Free energy of a sixteen-vertex model on the square lattice

Each edge of the infinite square lattice is empty (0) or carries a bond (1). A vertex has Boltzmann weight 1 with no bond, two bonds at a right angle or three bonds; 2 with one bond; 3 with two bonds in line or four bonds. Bound κ = lim Z^(1/N), where Z sums these weights on a rectangle of N vertices, with the outgoing edges free. The free energy per vertex is −kT ln κ.

Bounds are rounded outwards (lower ones down, upper ones up). Gaps and percentages come from the printed numbers.

Let λₙ and μₙ be the growth factors of Z per row on an open strip and on a cylinder, with rows of n vertices. Building Z column by column instead uses a matrix S that is symmetric, because the weights are mirror symmetric. Rayleigh's principle for S, with half of a strip as trial vector, gives κ^(n−m) ≥ λₙ/λₘ for even m < n, and tr Sⁿ gives κⁿ ≤ μₙ for even n (Calkin–Wilf).

Each growth factor is the top eigenvalue of a transfer matrix T, in which a row stands for the n edges that lead to the next. Rows equivalent under spatial symmetry form one class. Entry (i, j) sums the weights of all rows of class j that can follow one of class i.

With no vertices a row is one free edge, so λ₀ = 2.
Strip of 1, on 0, 1: T = [8 5; 5 8], so λ₁ = 13.
Strip of 2, on 00, 01, 11: T = [34 38 13; 19 45 20; 13 40 32] maps (2, 2, 2) to (170, 168, 170), so 168/2 ≤ λ₂ ≤ 170/2. Numerically, λ₂ ≈ 84.503.
Cylinder of 2, joined both ways round, on 00, 01, 11: T = [18 18 7; 9 23 11; 7 22 20] has the characteristic factor x³ − 61x² + 781x − 2329, so μ₂ ≈ 44.690.
Strip of 3, on 000, 001, 010, 011, 101, 111: T = [144 162 73 98 45 34; 81 181 49 110 76 52; 73 98 132 156 34 51; 49 110 78 179 52 80; 45 152 34 104 128 80; 34 104 51 160 80 128] maps (2, 2, 2, 2, 2, 2) to (1112, 1098, 1088, 1096, 1086, 1114), so 1086/2 ≤ λ₃ ≤ 1114/2. Numerically, λ₃ ≈ 549.29.
Cylinder of 3, on 000, 001, 011, 111: T = [76 117 69 18; 39 116 92 27; 23 92 118 42; 18 81 126 72] maps (10, 10, 10, 11) to (2818, 2767, 2792, 3042), so 3042/11 ≤ μ₃ ≤ 2818/10. Numerically, μ₃ ≈ 278.22.
Strip of 4, on 0000, 0001, 0010, 0011, 0101, 0110, 0111, 1001, 1011, 1111: T = [610 686 622 418 346 185 256 193 232 89; 343 769 382 440 408 128 285 324 376 136; 311 382 745 460 442 298 395 116 274 133; 209 440 460 633 381 193 437 180 440 208; 173 408 442 381 617 202 445 196 448 204; 185 256 596 386 404 520 632 89 266 202; 128 285 395 437 445 316 714 136 412 320; 193 648 232 360 392 89 272 544 608 208; 116 376 274 440 448 133 412 304 720 320; 89 272 266 416 408 202 640 208 640 512] maps (2, 2, 2, 2, 2, 2, 2, 2, 2, 2) to (7274, 7182, 7112, 7162, 7032, 7072, 7176, 7092, 7086, 7306), so 7032/2 ≤ λ₄ ≤ 7306/2. Numerically, λ₄ ≈ 3570.6.
Cylinder of 4, on 0000, 0001, 0011, 0101, 0111, 1111: T = [322 660 396 166 240 47; 165 577 438 211 328 70; 99 438 505 190 440 106; 83 422 380 319 444 105; 60 328 440 222 573 164; 47 280 424 210 656 272] maps (2, 2, 2, 2, 2, 2) to (3662, 3578, 3556, 3506, 3574, 3778), so 3506/2 ≤ μ₄ ≤ 3778/2. Numerically, μ₄ ≈ 1790.7.

Each eigenvalue lies between a Rayleigh quotient and the largest ratio (Tv)ᵢ/vᵢ of a positive vector (Collatz–Wielandt), and what follows uses those enclosures unrounded, or the exact values. The table skips some odd n, takes the best m, and gives the least gap so far in ln κ over the estimated entropy, Δ ≈ 1.28 per vertex.
n | m | κ ≥ | κ ≤ | gap/Δ | time
1 | 0 | 6.5000 | – | – | <0.01 s
2 | 0 | 6.5001 | 6.6851 | 2.2% | <0.01 s
3 | 2 | 6.5002 | – | 2.2% | <0.01 s
4 | 2 | 6.5002 | 6.5052 | 0.060% | <0.01 s
5 | 4 | 6.5002 | – | 0.060% | <0.01 s
6 | 4 | 6.50026 | 6.50045 | 0.0023% | <0.01 s
8 | 6 | 6.5002663 | 6.5002737 | 8.9×10⁻⁵% | <0.01 s
10 | 8 | 6.50026631 | 6.50026665 | 4.1×10⁻⁶% | 0.02 s
12 | 10 | 6.500266318 | 6.500266334 | 1.9×10⁻⁷% | 0.06 s

In ln κ, the row n = 4 lies 0.00080% of Δ below the best lower bound and 0.059% above the best upper one, whereas the naive λ₄^(1/4) = 7.730 lies 14% above the upper.

Altogether 1.8718431480 ≤ ln κ ≤ 1.8718431506. Averaging each vertex weight independently, like Pauling, gives κ ≈ 4 × 26/16 = 6.5000, whose logarithm lies 0.0032% of Δ below the lower bound.